A one-dimensional cluster A₂B₂C with contact forces

The real line holds two bosons A of mass 2, two bosons B of mass 9 and a fixed centre C. H = Σpᵢ²/2mᵢ + Σgᵢⱼδ(xᵢ − xⱼ) over ten pairs (ħ = 1), where g(AA) = −1, g(AB) = −2, g(AC) = −2, g(BB) = −3 and g(BC) = −1. Is A₂B₂C stable, and where is the bottom E of its spectrum?

Decimal bounds, including those on the margin of stability, are rounded outwards (lower ones down, upper ones up). Percentages come from the printed bounds.

A pair of reduced mass μ has the cusp exp(−κ|x|), with κ = −μg: κ(AA) = 1 × 1 = 1, κ(AB) = 2 × 18/11 = 36/11, κ(AC) = 2 × 2 = 4, κ(BB) = 3 × 9/2 = 27/2 and κ(BC) = 1 × 9 = 9. So A₂ is bound at −½ × 1 × 1 = −1/2, AB is bound at −½ × 36/11 × 2 = −36/11, AC is bound at −½ × 4 × 2 = −4, B₂ is bound at −½ × 27/2 × 3 = −81/4 and BC is bound at −½ × 9 × 1 = −9/2.

Share each particle's kinetic energy equally among its attractive pairs (four for A, four for B), which then have reduced masses μ(AA) = 4, μ(AB) = 72/11, μ(AC) = 8, μ(BB) = 18 and μ(BC) = 36. That gives E ≥ −Σμg²/2 = −2237/11 ≥ −203.3637.

Barta: E is at least the least Hψ/ψ of any positive ψ. The product ψ of the ten cusps cancels every δ, and decays in each gap at the rate a = Σκ of the pairs spanning it. With vᵢ = −∂ᵢ ln ψ/mᵢ, the 16 orderings up to reflection have
ordering | a | v | Hψ/ψ = −Σ½mv² | probability
AABBC | 127/11, 232/11, 815/22, 26 | −127/22, −105/22, −39/22, 27/22, 0 | −3389/44 | 0.0933
AABCB | 127/11, 232/11, 815/22, 639/22 | −127/22, −105/22, −39/22, 0, 71/22 | −5153/44 | 0.0835
AACBB | 127/11, 232/11, 342/11, 639/22 | −127/22, −105/22, 0, 5/22, 71/22 | −4541/44 | 0.0995
ABABC | 127/11, 749/22, 815/22, 26 | −127/22, −5/2, −3/2, 27/22, 0 | −3101/44 | 0.0578
ABACB | 127/11, 749/22, 815/22, 639/22 | −127/22, −5/2, −3/2, 0, 71/22 | −4865/44 | 0.0518
ABBAC | 127/11, 749/22, 325/11, 26 | −127/22, −5/2, 1/2, 39/22, 0 | −31807/484 | 0.0725
ABBCA | 127/11, 749/22, 325/11, 127/11 | −127/22, −5/2, 1/2, 0, 127/22 | −46415/484 | 0.1633
ABCAB | 127/11, 749/22, 749/22, 639/22 | −127/22, −5/2, 0, 5/2, 71/22 | −5041/44 | 0.0563
ABCBA | 127/11, 749/22, 749/22, 127/11 | −127/22, −5/2, 0, 5/2, 127/22 | −59483/484 | 0.0708
ACABB | 127/11, 325/11, 342/11, 639/22 | −127/22, 0, −17/22, 5/22, 71/22 | −3565/44 | 0.0711
ACBAB | 127/11, 325/11, 749/22, 639/22 | −127/22, 0, −1/2, 5/2, 71/22 | −3853/44 | 0.0649
BAABC | 639/22, 749/22, 815/22, 26 | −71/22, −5/2, −3/2, 27/22, 0 | −30079/484 | 0.0230
BAACB | 639/22, 749/22, 815/22, 639/22 | −71/22, −5/2, −3/2, 0, 71/22 | −49483/484 | 0.0206
BABAC | 639/22, 749/22, 325/11, 26 | −71/22, −5/2, 1/2, 39/22, 0 | −2525/44 | 0.0288
BACAB | 639/22, 749/22, 749/22, 639/22 | −71/22, −5/2, 0, 5/2, 71/22 | −51419/484 | 0.0112
BBAAC | 639/22, 342/11, 325/11, 26 | −71/22, −5/22, 17/22, 39/22, 0 | −2237/44 | 0.0316
The least value, in ABCBA, proves E ≥ −59483/484 ≥ −122.8988. The probabilities go as 1/Πa, halved for ABCBA and BACAB with no separate mirror image, and averaging with their unrounded values gives E ≤ −92.0431.

The v need not be a gradient. Squaring ∂ᵢ + mᵢvᵢ proves E ≥ −max Σ½mv² whenever the separation speeds of two neighbours, before and after their exchange, add up to at least −2g: 2 for AA, 4 for AB, 4 for AC, 6 for BB and 2 for BC. The centre C keeps v = 0. The optimum rounds to this, with v reversed and negated in mirror images.
ordering | v | Σ½mv²
AABBC | −6.31, −5.31, −2.44, 0.56, 0 | 96.2146
AABCB | −5.68, −4.68, −1.65, 0, 2.56 | 95.90725
AACBB | −5.22, −4.22, 0, 0.35, 3.35 | 96.1093
ABABC | −6.32, −3.34, −2.21, 0.52, 0 | 96.2435
ABACB | −5.75, −2.66, −1.69, 0, 2.52 | 96.3356
ABBAC | −6.41, −3.44, −0.44, 0.83, 0 | 95.8994
ABBCA | −5.92, −2.89, 0.11, 0, 4.83 | 96.0142
ABCAB | −5.28, −2.05, 0, 2.31, 3.12 | 95.93055
ABCBA | −5.3, −2.11, 0, 2.11, 5.3 | 96.2489
ACABB | −4.83, 0, −0.22, 0.91, 3.91 | 95.9002
ACBAB | −4.82, 0, −0.05, 2.82, 3.79 | 95.8345
BAABC | −4.22, −3.2, −2.2, 0.48, 0 | 96.2546
BAACB | −3.6, −2.69, −1.69, 0, 2.48 | 96.089
BABAC | −4.31, −3.28, −0.5, 0.82, 0 | 96.14825
BACAB | −3.08, −2.31, 0, 2.31, 3.08 | 96.0498
BBAAC | −4.39, −1.39, −0.17, 0.83, 0 | 96.1367
In ABBCA, for instance, AB has 3.03 + 0.97 = 4 with BABCA, BB has 2 × 3 = 6, BC has −0.11 + 2.11 = 2 with ABCBA and CA has 4.83 − 0.83 = 4 with ABBAC. Hence E ≥ −96.3356.

For an upper bound, let the rate in a gap depend freely on the two groups that it separates: a = 10.9 for A–AB₂C, 29.5 for B–A₂BC, 33.8 for C–A₂B₂, 20.3 for A₂–B₂C, 34.8 for AB–ABC, 35.3 for AC–AB₂, 35.5 for B₂–A₂C and 38.6 for BC–A₂B.
ordering | probability | v | Σ½mv² | contacts Σga
AABBC | 0.0868 | −5.45, −4.7, −61/30, 8/15, 0 | 71.68 | −10.9 − 40.6 − 115.8 − 33.8 = −201.1
AABCB | 0.0995 | −5.45, −4.7, −61/30, 0, 59/18 | 118.7 | −10.9 − 40.6 − 38.6 − 29.5 = −119.6
AACBB | 0.1082 | −5.45, −4.7, 0, 2/3, 59/18 | 102.1 | −10.9 − 40.6 − 35.5 − 88.5 = −175.5
ABABC | 0.0506 | −5.45, −239/90, −1.9, 8/15, 0 | 66.33 | −21.8 − 69.6 − 77.2 − 33.8 = −202.4
ABACB | 0.0580 | −5.45, −239/90, −1.9, 0, 59/18 | 113.4 | −21.8 − 69.6 − 77.2 − 29.5 = −198.1
ABBAC | 0.0554 | −5.45, −239/90, −1/18, 0.75, 0 | 62.01 | −21.8 − 104.4 − 70.6 − 67.6 = −264.4
ABBCA | 0.1717 | −5.45, −239/90, −1/18, 0, 5.45 | 91.15 | −21.8 − 104.4 − 35.3 − 21.8 = −183.3
ABCAB | 0.0644 | −5.45, −239/90, 0, 2.65, 59/18 | 116.8 | −21.8 − 34.8 − 69.6 − 59 = −185.2
ABCBA | 0.0871 | −5.45, −239/90, 0, 239/90, 5.45 | 122.9 | −21.8 − 34.8 − 34.8 − 21.8 = −113.2
ACABB | 0.0622 | −5.45, 0, −0.1, 2/3, 59/18 | 80.06 | −21.8 − 70.6 − 71 − 88.5 = −251.9
ACBAB | 0.0635 | −5.45, 0, 1/18, 2.65, 59/18 | 85.09 | −21.8 − 35.3 − 69.6 − 59 = −185.7
BAABC | 0.0187 | −59/18, −2.65, −1.9, 8/15, 0 | 60.26 | −59 − 34.8 − 77.2 − 33.8 = −204.8
BAACB | 0.0214 | −59/18, −2.65, −1.9, 0, 59/18 | 107.3 | −59 − 34.8 − 77.2 − 29.5 = −200.5
BABAC | 0.0205 | −59/18, −2.65, −1/18, 0.75, 0 | 55.95 | −59 − 69.6 − 70.6 − 67.6 = −266.8
BACAB | 0.0119 | −59/18, −2.65, 0, 2.65, 59/18 | 110.7 | −59 − 69.6 − 69.6 − 59 = −257.2
BBAAC | 0.0201 | −59/18, −2/3, 0.1, 0.75, 0 | 50.92 | −88.5 − 71 − 35.3 − 67.6 = −262.4
The unrounded entries give E ≤ −93.7362, and sums of 3, 8 and 24 such functions, with identical particles told apart and then symmetrized, give −94.0141, −94.5618 and −94.8807 (2.7 s).

Against E ≤ −94.8807, relative gaps are 114% for shared kinetic energy, 30% for Barta and 1.2% for the unrounded v, whose bound is −96.0630 (80 ms). Uncertified, the optimum's multipliers (and the trial state) give probability 0.172 (0.169) to ABBCA, 0.125 (0.116) to AACBB and 0.117 (0.107) to AABCB, the trial state's three likeliest orderings, while ⟨δ⟩ is 5.48 (5.41) for AA, 8.06 (7.91) for AB, 8.78 (8.58) for AC, 17.25 (17.11) for BB and 17.66 (17.47) for BC.

The same bound on the fragments gives thresholds of at least −64.5455 for A + AB₂C, at least −47.4348 for C + A₂B₂, at least −39.1174 for A₂ + B₂C, at least −36.0062 for AC + AB₂, at least −32.8883 for B + A₂BC, at least −30.6266 for B₂ + A₂C, at least −19.9595 for AB + ABC and at least −13.1285 for BC + A₂B. So A₂B₂C is stable, by at least 30.3352, or about 32% of |E|.